Ising model on the garnet lattice, with J₁, J₂, J₃, J₄ and J₄′

The infinite garnet lattice has sites (0,2,−3), (−1,0,−2), (3,0,−2), (0,−2,−1), (2,−3,0), (−2,−1,0), (2,1,0), (−2,3,0), (0,2,1), (−3,0,2), (1,0,2), (0,−2,3), repeated with periods (4,4,4), (4,−4,4) and (−4,4,4), with metric R² = x² + y² + z². Each site has a spin σ = ±1, and H = Σ J σᵢσⱼ, counting each pair once, with couplings labelled by symmetry class.

class | R² | example | pairs per site
1 | 6 | (2,1,0) to (0,2,1) | 2
2 | 14 | (−2,−1,0) to (0,2,1) | 4
3 | 16 | (2,−3,0) to (2,1,0) | 1
4 | 20 | (−2,−1,0) to (2,1,0), ends share no class-1 neighbours | 2
4′ | 20 | (2,1,0) to (−2,3,0), ends share 1 class-1 neighbour | 2

Bound the ground-state energy per site, E₀, for (J₁, J₂, J₃, J₄, J₄′) = (12, 4, 3, 2, 1), (4, −1, 1, 1, 1), (4, −3, 2, −1, 1) and (−5, −1, 3, 2, 3).

With spatial averages C = ⟨σᵢσⱼ⟩, the energy per site is E = 2J₁C₁ + 4J₂C₂ + J₃C₃ + 2J₄C₄ + 2J₄′C₄′. An inequality that holds in every state of a small cluster can be averaged over all the cluster's symmetry images. That makes it a linear constraint on these moments in any configuration, periodic or not. Below, a, b, c, … are the values on a cluster's sites, in order, and brackets give the classes of their pairs. Each step adds a constraint that the last optimum violates, and minimizes E again. The steps were picked from a wider search, with the final certificate known.

For (12, 4, 3, 2, 1), E = 24C₁ + 16C₂ + 3C₃ + 4C₄ + 2C₄′. Term by term, E ≥ −49 at the moments (C₁, C₂, C₃, C₄, C₄′) = (−1, −1, −1, −1, −1).
On the equilateral triangle a (2,1,0), b (0,2,1), c (1,0,2) [all pairs in class 1], ⟨(a+b+c)²⟩ = 3 + 6C₁ ≥ 1, as the sum is odd, so L₁ = 1 + 3C₁ ≥ 0. It was −2 at the last optimum; now linear programming gives E ≥ −33 at (−1/3, −1, −1, −1, −1).
On the triangle a (−2,−1,0), b (0,2,1), c (1,0,2) [bc in class 1; ab, ac in 2], (a+b+c)² ≥ 1 gives L₂ = 1 + C₁ + 2C₂ ≥ 0. It was −4/3; now E ≥ −67/3 at (−1/3, −1/3, −1, −1, −1).
On (−2,−1,0), (2,1,0), (−2,3,0) [ac in 3; ab in 4; bc in 4′], (a+b+c)² ≥ 1 gives L₃ = 1 + C₃ + C₄ + C₄′ ≥ 0. It was −2; now E ≥ −55/3 at (−1/3, −1/3, −1, −1, 1).
On (−2,−1,0), (2,1,0), (1,0,2) [bc in 1; ac in 2; ab in 4], (a+b+c)² ≥ 1 gives L₄ = 1 + C₁ + C₂ + C₄ ≥ 0. It was −2/3; now E ≥ −17 at (−1/3, −1/3, −1, −1/3, 1/3).
On (2,−3,0), (2,1,0), (1,0,2) [bc in 1; ac in 2; ab in 3], (a+b+c)² ≥ 1 gives L₅ = 1 + C₁ + C₂ + C₃ ≥ 0. It was −2/3; now E ≥ −49/3 at (−1/3, −1/3, −1/3, −1/3, −1/3).
On a (−1,0,−2), b (−2,−1,0), c (2,1,0), d (−2,3,0), e (0,2,1) [ab, ce, de in 1; ac, ad, ae, be in 2; bd in 3; bc in 4; cd in 4′], ⟨(a+b+c+d+e)²⟩ = 5 + 6C₁ + 8C₂ + 2C₃ + 2C₄ + 2C₄′ ≥ 1, so L₆ = 2 + 3C₁ + 4C₂ + C₃ + C₄ + C₄′ ≥ 0. It was −4/3; now E ≥ −41/3 at (−1/3, −1/3, −1/3, −1/3, 1).
On a (−1,0,−2), b (−2,−1,0), c (2,1,0), d (0,2,1), e (1,0,2) [ab, cd, ce, de in 1; ac, ad, bd, be in 2; ae, bc in 4], ⟨(a+b+c+d+e)²⟩ = 5 + 8C₁ + 8C₂ + 4C₄ ≥ 1, so L₇ = 1 + 2C₁ + 2C₂ + C₄ ≥ 0. It was −2/3; now E ≥ −37/3 at (−1/3, −1/3, −1/3, 1/3, 1/3).
On a (3,0,−2), b (0,−2,−1), c (2,−3,0), d (2,1,0), e (1,0,2) [ad, bc, de in 1; ab, ac, bd, be, ce in 2; cd in 3; ae in 4′], ⟨(a+b+c+d+e)²⟩ = 5 + 6C₁ + 10C₂ + 2C₃ + 2C₄′ ≥ 1, so L₈ = 2 + 3C₁ + 5C₂ + C₃ + C₄′ ≥ 0. It was −2/3; now E ≥ −35/3 at (−1/3, −1/9, −5/9, −1/9, 1/9).
The certificate is E + 35/3 = (11/3)L₁ + L₅ + L₆ + 3L₇ + L₈, in which no term is negative. From above, a search of periodic cells suggests σ = −1 only at (0,−2,−5), (−2,1,−4), (2,3,−4), (0,2,−3), (3,0,−2), (0,−2,−1), (−2,−1,0), (2,5,0), (0,2,1), (5,0,2), (3,4,2), (4,2,3), (2,−1,4), (−2,5,4), (0,2,5), (−1,0,6), (1,4,6), (1,0,10), with periods (8,0,0), (0,8,0), (4,4,12) (36-site cell). Per cell 48 of 72, 80 of 144, 28 of 36, 40 of 72 and 32 of 72 pairs are antiparallel, which matches the optimum, so E₀ = −35/3.
Relative to the ordering energy (a uniformly random configuration’s energy minus this one’s), 35/3, the gap went 320%, 183%, 91%, 57%, 46%, 40%, 17%, 5.7%, 0, and dropping one constraint reopens it to 63% (L₁), 3.8% (L₅), 1.6% (L₆), 17% (L₇) or 5.7% (L₈). For general couplings the multipliers are (6J₁ − 8J₂ − J₃ − 4J₄ + 4J₄′)/9 on L₁, J₃ − 2J₄′ on L₅, (J₃ + 4J₄ + 8J₄′ − 4J₂)/3 on L₆, (4J₂ − J₃ + 2J₄ − 8J₄′)/3 on L₇ and (4J₂ − J₃ − 4J₄ − 2J₄′)/3 on L₈. Varying J₄′ alone, the proof holds for 5/8 ≤ J₄′ ≤ 3/2.

For (4, −1, 1, 1, 1), E = 8C₁ − 4C₂ + C₃ + 2C₄ + 2C₄′. With L₁ to L₈, E ≥ −29/3 at (−1/3, 1, 1, −1, −1).
On the sites of L₂, (b+c−a)² ≥ 1 gives L₉ = 1 + C₁ − 2C₂ ≥ 0. It was −4/3; now E ≥ −7 at (−1/3, 1/3, 1, −1, −1).
On the sites of L₅, (b+c−a)² ≥ 1 gives L₁₀ = 1 + C₁ − C₂ − C₃ ≥ 0. It was −2/3; now E ≥ −19/3 at (−1/3, 1/3, 1/3, −1, −1/3).
On a (3,0,−2), b (0,−2,−1), c (2,1,0), d (4,−2,1), e (1,0,2) [ac, ce in 1; ab, ad, bc, be, cd, de in 2; ae, bd in 4′], ⟨(a−b+c−d+e)²⟩ = 5 + 4C₁ − 12C₂ + 4C₄′ ≥ 1, so L₁₁ = 1 + C₁ − 3C₂ + C₄′ ≥ 0. It was −2/3; now E ≥ −17/3 at (−1/3, 1/3, −1/3, −1, 1/3).
The certificate is E + 17/3 = (13/6)L₁ + L₃ + (1/2)L₉ + L₁₁ + (1 + C₄). Take σ = −1 only where 3y + z ≡ 2, 5, 7 mod 8 (12-site cell). Per cell 16 of 24, 16 of 48, 8 of 12, 24 of 24 and 8 of 24 pairs are antiparallel, which matches the optimum, so E₀ = −17/3.
Relative to the ordering energy, 17/3, the gap went 71%, 24%, 12%, 0, and dropping one constraint reopens it to 10% (L₁), 12% (L₃), 3.9% (L₉) or 12% (L₁₁). For general couplings the multipliers are (4J₁ + 4J₂ − J₃ + 2J₄′)/6 on L₁, J₃ on L₃, (3J₃ − 4J₂ − 6J₄′)/2 on L₉, 2J₄′ − J₃ on L₁₁ and 2J₄ − J₃ on (1 + C₄). Varying J₄′ alone, the proof holds for 1/2 ≤ J₄′ ≤ 7/6. Below 1/2 the structure is beaten by σ = −1 only at (−1,0,−2), (0,−2,−1), (2,1,0), (−2,3,0), (5,0,2), (0,2,5), with periods (4,4,4), (4,−4,4), (−4,4,4) (12-site cell), with moments (−1/3, 1/3, −1, −1, 1).

For (4, −3, 2, −1, 1), E = 8C₁ − 12C₂ + 2C₃ − 2C₄ + 2C₄′. With L₁ to L₁₁, E ≥ −10 at (−1/3, 1/3, −1, 1, 1/3).
On the sites of L₃, (a−b+c)² ≥ 1 gives L₁₂ = 1 + C₃ − C₄ − C₄′ ≥ 0. It was −4/3; now E ≥ −22/3 at (−1/3, 1/3, −1, −1/3, 1/3).
The certificate is E + 22/3 = (4/3)L₁ + 4L₁₁ + 2L₁₂. Take σ = −1 only at (3,0,−2), (0,−2,−1), (2,1,0), (−2,3,0), (5,0,2), (0,2,5), with periods (4,4,4), (4,−4,4), (−4,4,4) (12-site cell). Per cell 16 of 24, 16 of 48, 12 of 12, 16 of 24 and 8 of 24 pairs are antiparallel, which matches the optimum, so E₀ = −22/3.
Relative to the ordering energy, 22/3, the gap went 36%, 0, and dropping one constraint reopens it to 28% (L₁), 73% (L₁₁) or 36% (L₁₂). For general couplings the multipliers are (2J₁ + 2J₂ − J₄ + J₄′)/3 on L₁, 3J₄ − 2J₂ − 3J₄′ on L₉, 2J₄′ − 2J₄ on L₁₁, −2J₄ on L₁₂ and J₃ + 2J₄ on (1 + C₃). Varying J₄ alone, the proof holds for −1 ≤ J₄ ≤ 0.

For (−5, −1, 3, 2, 3), E = −10C₁ − 4C₂ + 3C₃ + 4C₄ + 6C₄′. With L₁ to L₁₂, E ≥ −55/3 at (1, 1/3, 1, −1, −1).
On (2,1,0), (−2,3,0), (0,2,1) [ac, bc in 1; ab in 4′], (a+b−c)² ≥ 1 gives L₁₃ = 1 − 2C₁ + C₄′ ≥ 0. It was −2; now E ≥ −15 at (1, 1, −1, −1, 1).
On the sites of L₄, (a+b−c)² ≥ 1 gives L₁₄ = 1 − C₁ − C₂ + C₄ ≥ 0. It was −2; now E ≥ −10 at (1/2, 1/2, −1, 0, 0).
On the sites of L₅, (a+b−c)² ≥ 1 gives L₁₅ = 1 − C₁ − C₂ + C₃ ≥ 0. It was −1; now E ≥ −9 at (1/3, 1/3, −1/3, −1/3, −1/3).
On the sites of L₆, ⟨(b+c+d−a−e)²⟩ = 5 − 6C₁ − 4C₂ + 2C₃ + 2C₄ + 2C₄′ ≥ 1, so L₁₆ = 2 − 3C₁ − 2C₂ + C₃ + C₄ + C₄′ ≥ 0. It was −2/3; now E ≥ −41/5 at (1/5, 1/5, 1/5, −3/5, −3/5).
On a (−1,0,−2), b (−2,−1,0), c (2,1,0), d (−2,3,0), e (0,2,1), f (−3,0,2), g (1,0,2), k (−1,4,2), add these lines, whose means follow the arrows:
  −(bf + ce + eg) − 2(cg + ek) − 3ab → −10C₁
  −(ad + be + ef) − 2bg − 3ac → −8C₂
  2fg + bd → 3C₃
  3(ag + bc) + fk → 7C₄
  2af + cd + gk → 4C₄′
  ck − dg → 0, in a further class 5, with R² = 22
  bk − cf → 0, in a further class 6, with R² = 30
Over 2⁸ states the least sum is −8, so L₁₇ = 8 − 10C₁ − 8C₂ + 3C₃ + 7C₄ + 4C₄′ ≥ 0. It was −8/5; now E ≥ −39/5 at (1/5, 1/5, −1/5, −1/5, −3/5).
On a (2,−1,−4), b (3,0,−2), c (0,−2,−1), d (2,−3,0), e (−2,−1,0), f (6,−1,0), g (2,1,0), k (4,−2,1), l (1,0,2), m (2,−1,4), add:
  −(ab + ce + fk + lm) − 2(bg + cd + dk + gl) → −12C₁
  −(ac + bd + bf + cg + dl + el + gk + km) → −8C₂
  2dg → 2C₃
  ad + dm + eg + fg → 4C₄
  ag + bl + ck + de + df + gm → 6C₄′
Over 2¹⁰ states the least sum is −8, so L₁₈ = 4 − 6C₁ − 4C₂ + C₃ + 2C₄ + 3C₄′ ≥ 0. It was −2/5; now E ≥ −23/3 at (1/3, 0, −1/3, −1/3, −1/3).
The certificate is E + 23/3 = (3/2)L₃ + (13/6)L₁₃ + (2/3)L₁₆ + (1/6)L₁₇ + (1/3)L₁₈. Take σ = −1 only where x + y + z ≡ 1, 3, 11 mod 12 (36-site cell). Per cell 24 of 72, 72 of 144, 24 of 36, 48 of 72 and 48 of 72 pairs are antiparallel, which matches the optimum, so E₀ = −23/3.
Relative to the ordering energy, 23/3, the gap went 139%, 96%, 30%, 17%, 7.0%, 1.7%, 0, and dropping one constraint reopens it to 17% (L₃), 30% (L₁₃), 1.7% (L₁₆), 2.5% (L₁₇) or 1.7% (L₁₈). The simpler choice of σ = −1 only at (−1,0,−2), (0,−2,−1), (−2,−1,0), (2,5,0), (5,0,2), (0,2,5), with periods (4,4,4), (4,−4,4), (−4,4,4) (12-site cell) has moments (1, −1, −1, −1, 1), so the certificate's nonzero term is L₁₈ = 2, and it lies (1/3)·2 = 2/3 above the lower bound.

The searches whose results were kept took 2 s.